Weighted clusters for the spin-1/2 Heisenberg model on an eight-coordinated hexagonal net, J = (1, 0.5)

Spins 1/2 sit on an infinite eight-coordinated hexagonal net. Its 3D cell has six sites (A1 to A6), and A5(0,0,−1) is A5 shifted by (0,0,−1) cells. Each cell's 24 bonds form two symmetry classes:
class 1, J₁ = 1: A1–A5, A1–A5(0,0,−1), A1–A6(−1,0,0), A1–A6(−1,0,−1), A2–A4(0,−1,0), A2–A4(0,−1,−1), A2–A6, A2–A6(0,0,−1), A3–A4, A3–A4(0,0,−1), A3–A5(1,1,0), A3–A5(1,1,−1) (making one-dimensional strands)
class 2, J₂ = 0.5: A1–A2, A1–A2(0,1,0), A1–A3, A1–A3(−1,0,0), A2–A3, A2–A3(−1,−1,0), A4–A5, A4–A5(0,1,0), A4–A6, A4–A6(−1,0,0), A5–A6, A5–A6(−1,−1,0) (making sheets)
H = Σ J Sᵢ·Sⱼ counts each bond once, with ħ = 1. Bound the ground-state energy per site, e.

Bounds are rounded outwards (lower ones down, upper ones up). Unless stated otherwise, gaps and percentages come from the printed numbers.

Let c₁, c₂ be the means of ⟨S·S⟩ over each class. Then e = 2c₁ + c₂. Adding angular momenta shows 4c₁ ≥ −3/2 on a four-arm star (A1, A5, A5(0,0,−1), A6(−1,0,0), A6(−1,0,−1)) and 4c₁ + 4c₂ ≥ −5/2 on an eight-arm star. Multiplying by 0.25 and 0.25 and summing gives e ≥ −1.0000.

Any state bounds e from above. These repeat a unit along the given cell vectors, perhaps with commuting or disjoint gates on top, so that interval arithmetic can evaluate them on the infinite lattice.
optimized unit | repeated by | e ≤
18 unentangled spins | (2,1,0) (1,2,0) (0,0,1) | −0.625 + 10⁻⁶
18 spins with 72 commuting gates exp(−iθSᶻSᶻ), one a bond, in local axes | (2,1,0) (1,2,0) (0,0,1) | −0.7490
one 12-site and one 6-site cluster | (2,1,0) (1,2,0) (0,0,1) | −0.6882
one 12-site and one 6-site cluster joined by three 4-site and two 3-site gates | (2,1,0) (1,2,0) (0,0,1) | −0.7297

For Anderson's cluster bound, spread one cell's total couplings, 12 for c₁ and 6 for c₂, over the matching terms in a cluster, to make an operator W. Averaged over its symmetry copies, ⟨W⟩ = 6e in the ground state, so e ≥ λ/6 for its lowest eigenvalue λ. The weights can be tuned, and other terms added with weights that cancel over equivalent places, since neither changes that average. These are six of 50 clusters tried with tuned weights, each the best trade-off of bound and simplicity in its size range, except IV, picked as a weaker contrast:
I, a class-1 square with two of its 23 neighbours: A1, A5, A1(0,0,1), A6(−1,0,0), A4, A5(0,1,0)
II, a square with four of its 20 neighbours: A1, A2, A4(0,−1,0), A5, A6, A3(−1,−1,0), A1(0,0,1), A4(0,−1,−1)
III, A1 with its eight neighbours and two further sites: A1, A2, A3(−1,0,0), A3, A2(0,1,0), A4, A4(0,0,−1), A5, A5(0,0,−1), A6(−1,0,0), A6(−1,0,−1)
IV, a class-2 triangle with nine of its 18 neighbours: A1, A2, A3, A1(1,0,0), A2(0,1,0), A3(−1,−1,0), A4, A5, A6, A4(0,0,−1), A5(0,0,−1), A6(0,0,−1)
V, A1 with its eight neighbours and four further sites: A1, A2, A3(−1,0,0), A3, A2(0,1,0), A4, A4(0,0,−1), A5, A5(0,0,−1), A6(−1,0,0), A6(−1,0,−1), A1(0,0,1), A1(0,0,−1)
VI, A1 with its eight neighbours and seven further sites: A1, A2, A3(−1,0,0), A2(−1,0,0), A3(−1,−1,0), A1(−1,−1,0), A3, A2(0,1,0), A4, A4(0,0,−1), A5, A5(0,0,−1), A6(−1,0,0), A6(−1,0,−1), A4(−1,−1,0), A4(−1,−1,−1)

The table has certified lower bounds on e, with the number of free weights in brackets. The gap is from a row's best bound to the best trial state's energy, relative to that energy's magnitude, 0.7490.
cluster | sites | bonds by class | equal weights | tuned weights | added pair terms | added four-site terms | gap | seconds
I | 6 | 4+4 | −1.2030 | −1.0950 (4) | none free | −1.0950 (7) | 46% | 0.1
II | 8 | 6+4 | −1.0495 | −1.0494 (3) | −1.0417 (6) | −1.0417 (25) | 39% | 0.3
III | 11 | 8+10 | −0.9670 | −0.8756 (4) | −0.8609 (8) | −0.8576 (25) | 14% | 2
IV | 12 | 12+12 | −1.0761 | −1.0692 (3) | none free | −1.0690 (9) | 43% | 0.6
V | 13 | 12+10 | −1.0152 | −0.8744 (5) | −0.8597 (13) | not run | 15% | 2
VI | 16 | 16+14 | −0.9340 | −0.8655 (8) | −0.8385 (26) | not run | 12% | 28
On VI, tuned weights close 37% of the gap from −0.9340 and added pair terms 15%. The 11 sites of III beat the 12 of IV by 0.2114.

Number the sites of VI from 1 to 16. Each row's terms share its weight evenly.
for | terms | equal weight | mean in a ground state of that W | tuned weight
c₁ | 1–11, 1–12, 1–13, 1–14 | 3 | −0.338 | 8.99
c₁ | 4–13, 4–14, 5–11, 5–12 | 3 | −0.337 | 1.72
c₁ | 4–15, 4–16, 5–15, 5–16 | 3 | −0.352 | 1.22
c₁ | 7–9, 7–10, 8–9, 8–10 | 3 | −0.450 | 0.07
c₂ | 1–2, 1–3 | 6/7 | −0.250 | 2.34
c₂ | 1–7, 1–8 | 6/7 | −0.214 | 2.45
c₂ | 2–5, 3–4 | 6/7 | −0.275 | 0.13
c₂ | 2–7, 3–8 | 6/7 | 0.109 | 1.05
c₂ | 4–6, 5–6 | 6/7 | −0.280 | 0
c₂ | 9–11, 9–13, 10–12, 10–14 | 12/7 | −0.230 | 0.03
Equal weights let c₂ be −0.280 on 4–6 but 0.109 on the equivalent 2–7. Tuning gives these two terms the weights 0 and 0.53, and both means become −0.157 in a mixture of the tuned W's lowest states. For total Sᶻ = 0, 1, 2, 3, 4, W's lowest levels are −5.1941, −5.1941, −5.1939, −5.1926, −5.1681, and no other sector goes below the least of them. With these rounded weights, interval Cholesky factorization proves W ≥ −5.1942, so e ≥ −0.8657. The table's −0.8655 comes from a separate certificate, with the weights tuned to seven decimals.

That optimum still tells apart operators that the lattice makes equivalent. Added terms equalize the sets (a), (b) and (c) in turn, each the best of up to four tried, using seven of the 18 further free weights.
set | added terms | mean just before its turn | weight
(a) | S·S on 2–9, 2–10, 3–9, 3–10 | 0.005 | −1.01
(a) | S·S on 7–11, 7–12, 8–13, 8–14 | 0.138 | 1.01
(b) | S·S on 1–9, 1–10 | 0.104 | −1.19
(b) | S·S on 2–11, 2–12, 3–13, 3–14 | 0.136 | 1.03
(b) | S·S on 6–15, 6–16 | 0.195 | 0.16
(c) | S·S on 1–4, 1–5 | 0.205 | −3.68
(c) | S·S on 4–5 | 0.225 | 1.11
(c) | S·S on 7–8 | 0.243 | −0.05
(c) | S·S on 11–13, 12–14 | 0.237 | 1.91
(c) | S·S on 11–15, 12–16, 13–15, 14–16 | 0.225 | 0.71
The ten earlier weights are now 9.83, 0.53, 1.64, 0, 3.03, 2.14, 0.14, 0.5, 0.25, −0.06. With this rounding, W ≥ −5.0643, so e ≥ −0.8441, a gain of 0.0216. With unrounded weights, the three steps bring 29%, 26% and 45% of the gain. The table's −0.8385 comes from a separate certificate, with all 26 free weights tuned to seven decimals.

The best lower bound is the table's entry for VI with added pair terms, whose certificate isn't printed. So −0.8385 ≤ e ≤ −0.7490, which is 0.1240 to 0.2135 below the unentangled state's −0.625. Diagonalizing 18 sites with periods (1,1,−1) (1,0,1) (0,1,1) gives an uncertified −0.5612, which the upper bound rules out for the infinite lattice.
uncertified mean | optimum of cluster VI | best trial state | difference × coefficient in e
c₁ | −0.3453 | −0.3124 | 0.0658
c₂ | −0.1479 | −0.1243 | 0.0236
The last column adds up to 0.0894, which differs from cluster VI's gap of 0.0895 owing to rounding.

Retuning cluster V, without added terms, at other values of J₂ gives these bounds, beside its uncertified means:
J₂ | e ≥ | c₁ | c₂
−0.1 | −0.7838 | −0.37 | 0.19
0.1 | −0.7693 | −0.37 | −0.11
0.3 | −0.8178 | −0.37 | −0.13
0.7 | −0.9364 | −0.36 | −0.16
0.9 | −1.0025 | −0.35 | −0.17
1.3 | −1.1435 | −0.33 | −0.19
Used as a trial state at another J₂, the original ground state has energy e + (2c₂)(J₂ − 0.5), which can't be below that row's bound. Since e ≤ −0.7490, J₂ = 1.3 gives c₂ ≥ (−1.1435 + 0.7490)/1.6 ≥ −0.247 and J₂ = 0.1 gives c₂ ≤ (−0.7693 + 0.7490)/(−0.8) ≤ 0.026.